The scattering parameter of the finite-range potential (1 − r)³/r in two dimensions, |m| = 1, bounded by its Born series

In the continuum in two dimensions, H = −∇² + g v(r) (ħ = 1, mass ½), with v(r) = (1 − r)³/r for r < 1 and v = 0 beyond. At zero energy and |m| = 1 the radial function R approaches r − a/r. How tightly do N Born terms confine a at g = 50 and g = −16.2, and what changes with |m| = 2?

Bounds are rounded outwards (lower ones down, upper ones up), as is the limit on the eigenvalues x, but coefficients in formulas go to the nearest. Percentages, except shares of μ, come from the printed numbers.

Expand R/r = Σ(−g)ⁿfₙ from the free solution f₀ = 1. Later orders are bounded and solve −fₙ₊₁″ − 3fₙ₊₁′/r = v fₙ with fₙ₊₁′(1) = −2fₙ₊₁(1). Then a = m₀g − m₁g² + m₂g³ − …, with mₙ = fₙ₊₁(1).

v f₀ = 1/r − 3 + 3r − r²
f₁ = 1/8 − r/3 + 3r²/8 − r³/5 + r⁴/24
m₀ = 1/120 ≈ 0.008333333
v f₁ = 1/(8r) − 17/24 + 7r/4 − 49r²/20 + 21r³/10 − 11r⁴/10 + 13r⁵/40 − r⁶/24
f₂ = 219/22400 − r/24 + 17r²/192 − 7r³/60 + 49r⁴/480 − 3r⁵/50 + 11r⁶/480 − 13r⁷/2520 + r⁸/1920
m₁ = 1/2880 ≈ 0.0003472222
v f₂ = 219/(22400r) − 4771/67200 + 16321r/67200 − 34747r²/67200 + 243r³/320 − 3863r⁴/4800 + 751r⁵/1200 − 8971r⁶/25200 + 9727r⁷/67200 − 179r⁸/4480 + 271r⁹/40320 − r¹⁰/1920
f₃ = 1693/2661120 − 73r/22400 + 4771r²/537600 − 16321r³/1008000 + 34747r⁴/1612800 − 243r⁵/11200 + 3863r⁶/230400 − 751r⁷/75600 + 8971r⁸/2016000 − 9727r⁹/6652800 + 179r¹⁰/537600 − 271r¹¹/5765760 + r¹²/322560
m₂ = 62339/3459456000 ≈ 0.00001801989
m₃ ≈ 9.925722×10⁻⁷, m₄ ≈ 5.574753×10⁻⁸, m₅ ≈ 3.152701×10⁻⁹, m₆ ≈ 1.787485×10⁻¹⁰

These are moments of a positive measure μ on the eigenvalues x of the Birman–Schwinger kernel K = √v (−∇²)⁻¹ √v, and a = ∫ g dμ/(1 + gx). Here Tr K = 1/8 = 0.125 and Tr K³ = 3467/17740800 ≈ 0.00019543, which exceeds each x³, so 0 < x < 1/17.2. For g > −17.2, Jensen's inequality for dμ shows that (g/120)/(1 + g/24) is below a for repulsion and above it for attraction. For x dμ it gives a ≤ g/120 − (g²/2880)/(1 + 62339g/1201200). For (1 − 17.2x)dμ, whose mean is (m₁ − 17.2m₂)/(m₀ − 17.2m₁) ≈ 0.0157893, it gives a ≥ 0.00324139g/(1 + 0.0157893g) + 0.00509194g/(1 + 5g/86). With m₀m₂ − m₁² ≈ 2.9602×10⁻⁸, m₀m₃ − m₁m₂ ≈ 2.0145×10⁻⁹ and m₁m₃ − m₂² ≈ 1.9927×10⁻¹¹, the two-point Gauss rule sharpens the first formula to (g/120 + 0.000219885g²)/(1 + 0.0680528g + 0.000673149g²). Decimals are shown rounded, while these formulas, the Born sums and the bounds use unrounded ones. The tables use such rules for N moments, fixing nodes at the ends of the range as needed (Radau, Lobatto), and gaps are relative to a as found by direct integration.

At g = 50 the series diverges, its radius being below m₀/m₁ ≈ 24.00:
N | Born sum | lower | upper | gap
1 | 0.4167 | 0.106 | 0.417 | 194%
2 | −0.4514 | 0.135 | 0.195 | 37%
3 | 1.801 | 0.1557 | 0.176 | 13%
4 | −4.402 | 0.1587 | 0.1640 | 3.3%
5 | 13.02 | 0.15972 | 0.16119 | 0.92%
6 | −36.24 | 0.160565 | 0.16096 | 0.25%
7 | 103.4 | 0.160586 | 0.160639 | 0.033%
Direct integration (uncertified) gives 0.160626, so the upper bound has 64% of the slack at N = 4.

At g = −16.2 the sector has no bound state, since 16.2 < 17.2:
N | Born sum | lower | upper | gap
1 | −0.1350 | −2.33 | −0.13 | 192%
2 | −0.2261 | −1.71 | −0.41 | 114%
3 | −0.3027 | −1.49 | −0.70 | 69%
4 | −0.3711 | −1.44 | −1.04 | 35%
5 | −0.4333 | −1.37 | −1.125 | 21%
6 | −0.4903 | −1.26 | −1.1418 | 10%
7 | −0.5426 | −1.161 | −1.14311 | 1.6%
Direct integration (uncertified) gives −1.14324, so the four-term sum misses by 68% and the Gauss rule by 9.0%.

With |m| = 2, R approaches r² − a/r², R/r² = Σ(−g)ⁿfₙ, f₀ = 1 and −fₙ₊₁″ − 5fₙ₊₁′/r = v fₙ with fₙ₊₁′(1) = −4fₙ₊₁(1):
v f₀ = 1/r − 3 + 3r − r²
f₁ = 1/16 − r/5 + r²/4 − r³/7 + r⁴/32
m₀ = 1/1120 ≈ 0.0008928571
v f₁ = 1/(16r) − 31/80 + 83r/80 − 871r²/560 + 1579r³/1120 − 173r⁴/224 + 53r⁵/224 − r⁶/32
f₂ = 8357/3763200 − r/80 + 31r²/960 − 83r³/1680 + 871r⁴/17920 − 1579r⁵/50400 + 173r⁶/13440 − 53r⁷/17248 + r⁸/3072
m₁ = 1/126720 ≈ 7.891414×10⁻⁶
m₂ ≈ 1.086206×10⁻⁷, m₃ ≈ 1.752558×10⁻⁹
Now Tr K = 1/16 = 0.0625 and Tr K² = 1007/1881600 ≈ 0.00053518, so 0 < x < 1/43. For g > −43, 0.000738230g/(1 + 0.00581856g) + 0.000154627g/(1 + g/43) ≤ a ≤ g/1120 − (g²/126720)/(1 + 0.0137644g). At g = 50 that is 0.03216 ≤ a ≤ 0.03296, around the integrated 0.032563, a gap of 2.5% instead of 13%. The Gauss rule (g/1120 + 0.0000103117g²)/(1 + 0.0203875g + 0.0000585372g²) gives a ≥ 0.032516. Numerically, the largest x is 1/54.03 instead of 1/17.61, and its share of μ 27% instead of 64%.